The order of the levels of the field of a Gaussian charge

In the continuum in three dimensions, H = −½∇² + V(r) in atomic units, with V(r) = −erf(r)/r. A level's label starts with its number of radial nodes plus ℓ + 1. In what order do the lowest levels come, and how short a proof does each step have?

Bounds are rounded outwards (lower ones down, upper ones up), and each staircase's heights away from the curve that it bounds, sometimes with an extra margin. Gaps between levels come from the printed numbers.

At a fixed energy ε, w = √r times the radial function obeys w″ = Qw in the variable ln r, with Q = (ℓ + ½)² + 2r²(V − ε). By Sturm's theorem its zeros count the sector's levels below ε, and raising Q can only remove zeros. So a staircase above Q can prove that one level is below ε, and a staircase below Q that the next is above. The table lists consecutive levels from a validated integration, with the running number of states, not counting spin. It then gives the gap to the next level, between the middles of their intervals and relative to the lower one's binding energy, a separating ε, and the fewest steps found for the two staircases, with at most 60 each and round radii.

level | E between | states | gap | ε | steps
1s | −0.3312 and −0.3311 | 1 | 63% | −0.19 | 5 + 3
2p | −0.1228 and −0.1227 | 4 | 17% | −0.112 | 16 + 22
2s | −0.1015 and −0.1014 | 5 | 45% | −0.07 | 8 + 3
3d | −0.055547 and −0.055546 | 10 | 1.3% | – | none found
3p | −0.054810 and −0.054809 | 13 | 12% | −0.052 | 36 + 35
3s | −0.04828 and −0.04827 | 14 | 35% | −0.036 | 10 + 3
4f | −0.03124999 and −0.03124998 | 21 | 0.017% | – | none found
4d | −0.03124456 and −0.03124455 | 26 | 1.0% | – | none found
4p | −0.030922 and −0.030921 | 29 | – | – | –

Three of these pairs of staircases are written out below. On a step of height ±k², let a be k times its length in ln r. Then y = w′/w becomes k(y + k tanh a)/(k + y tanh a) for +k², and k(y − k tan a)/(k + y tan a) for −k². A finite first step starts w at y = k, and the last step adds a zero if it's entered with y < −k. A wall is an infinitely high step, which starts w at zero or ends the count. Each row gives the radius where a step ends, its height (proved in interval arithmetic), a, the new y and the zeros so far. The proof itself uses unrounded a and y.

For 2p < −0.112, Q = 2.25 + 0.224r² − 2r erf(r), and a staircase above Q must give at least one zero:
r | height | a | y | zeros
0.82 | 2.26 | – | 1.503 | 0
1.2 | 1.17 | 0.4119 | 1.248 | 0
1.55 | 0.39 | 0.1598 | 1.023 | 0
1.85 | −0.22 | 0.08299 | 0.8331 | 0
2.2 | −0.65 | 0.1397 | 0.6284 | 0
2.55 | −1.05 | 0.1513 | 0.4318 | 0
3 | −1.39 | 0.1916 | 0.1896 | 0
3.6 | −1.73 | 0.2398 | −0.1275 | 0
5.3 | −2.04 | 0.5524 | −1.067 | 0
6.1 | −1.61 | 0.1784 | −1.527 | 0
7 | −0.77 | 0.1208 | −2.070 | 0
8 | 0.59 | 0.1026 | −2.749 | 0
9.4 | 3.25 | 0.2907 | −3.938 | 0
11.5 | 8.88 | 0.6009 | −8.070 | 0
17.5 | 35.86 | 2.514 | 6.542 | 1
∞ | wall | – | – | 1

For 2s > −0.112, Q = 0.25 + 0.224r² − 2r erf(r), and a staircase below Q must give at most one zero:
r | height | a | y | zeros
0.14 | 0.21 | – | 0.4583 | 0
0.275 | 0.1 | 0.2135 | 0.4022 | 0
0.38 | −0.03 | 0.05601 | 0.3473 | 0
0.49 | −0.2 | 0.1137 | 0.2721 | 0
0.59 | −0.38 | 0.1145 | 0.1915 | 0
0.71 | −0.61 | 0.1446 | 0.07506 | 0
0.83 | −0.86 | 0.1448 | −0.05948 | 0
0.97 | −1.15 | 0.1672 | −0.2427 | 0
1.1 | −1.42 | 0.1499 | −0.4360 | 0
1.25 | −1.71 | 0.1672 | −0.6959 | 0
1.45 | −2.07 | 0.2135 | −1.126 | 0
1.7 | −2.45 | 0.2490 | −1.865 | 0
2.1 | −2.95 | 0.3629 | −4.284 | 0
5.9 | −4.22 | 2.122 | −0.2147 | 1
6.7 | −3.76 | 0.2466 | −0.7228 | 1
7.4 | −3.1 | 0.1750 | −1.115 | 1
8.1 | −2.29 | 0.1368 | −1.473 | 1
8.9 | −1.26 | 0.1057 | −1.849 | 1
10 | 0.19 | 0.05080 | −2.328 | 1
11.5 | 2.64 | 0.2271 | −2.890 | 1
14 | 6.87 | 0.5156 | −3.453 | 1
∞ | 16.15 | – | k ≈ 4.019 | 1

For 2s < −0.07, Q = 0.25 + 0.14r² − 2r erf(r), and a staircase above Q must give at least two zeros:
r | height | a | y | zeros
0.71 | 0.26 | – | 0.5099 | 0
1.15 | −0.65 | 0.3888 | 0.1427 | 0
1.7 | −1.62 | 0.4975 | −0.5171 | 0
4.8 | −2.69 | 1.702 | 3.511 | 1
9.5 | −6.11 | 1.687 | −2.213 | 1
12.5 | −2.87 | 0.4649 | −8.879 | 1
19.5 | 14.49 | 1.693 | 4.511 | 2
∞ | wall | – | – | 2

For 3d > −0.07, Q = 6.25 + 0.14r² − 2r erf(r), and a staircase below Q must give no zeros:
r | height | a | y | zeros
3.5 | 0.964 | – | 0.9818 | 0
13.5 | −0.893 | 1.276 | −0.4814 | 0
∞ | 4.764 | – | k ≈ 2.183 | 0

For 3s < −0.036, Q = 0.25 + 0.072r² − 2r erf(r), and a staircase above Q must give at least three zeros:
r | height | a | y | zeros
0.72 | 0.3 | – | 0.5477 | 0
1.15 | −0.7 | 0.3918 | 0.1591 | 0
1.75 | −1.7 | 0.5474 | −0.5917 | 0
4.9 | −2.9 | 1.753 | 2.995 | 1
7.2 | −7.8 | 1.075 | −0.7265 | 1
20.5 | −10.4 | 3.374 | −1.575 | 2
24.5 | −5.5 | 0.4180 | −3.730 | 2
29.5 | 4 | 0.3714 | −8.945 | 2
42 | 43.3 | 2.325 | 7.462 | 3
∞ | wall | – | – | 3

For 4f > −0.036, Q = 12.25 + 0.072r² − 2r erf(r), and a staircase below Q must give no zeros:
r | height | a | y | zeros
7.4 | 1.39 | – | 1.179 | 0
23.5 | −1.64 | 1.480 | −1.159 | 0
∞ | 5.01 | – | k ≈ 2.238 | 0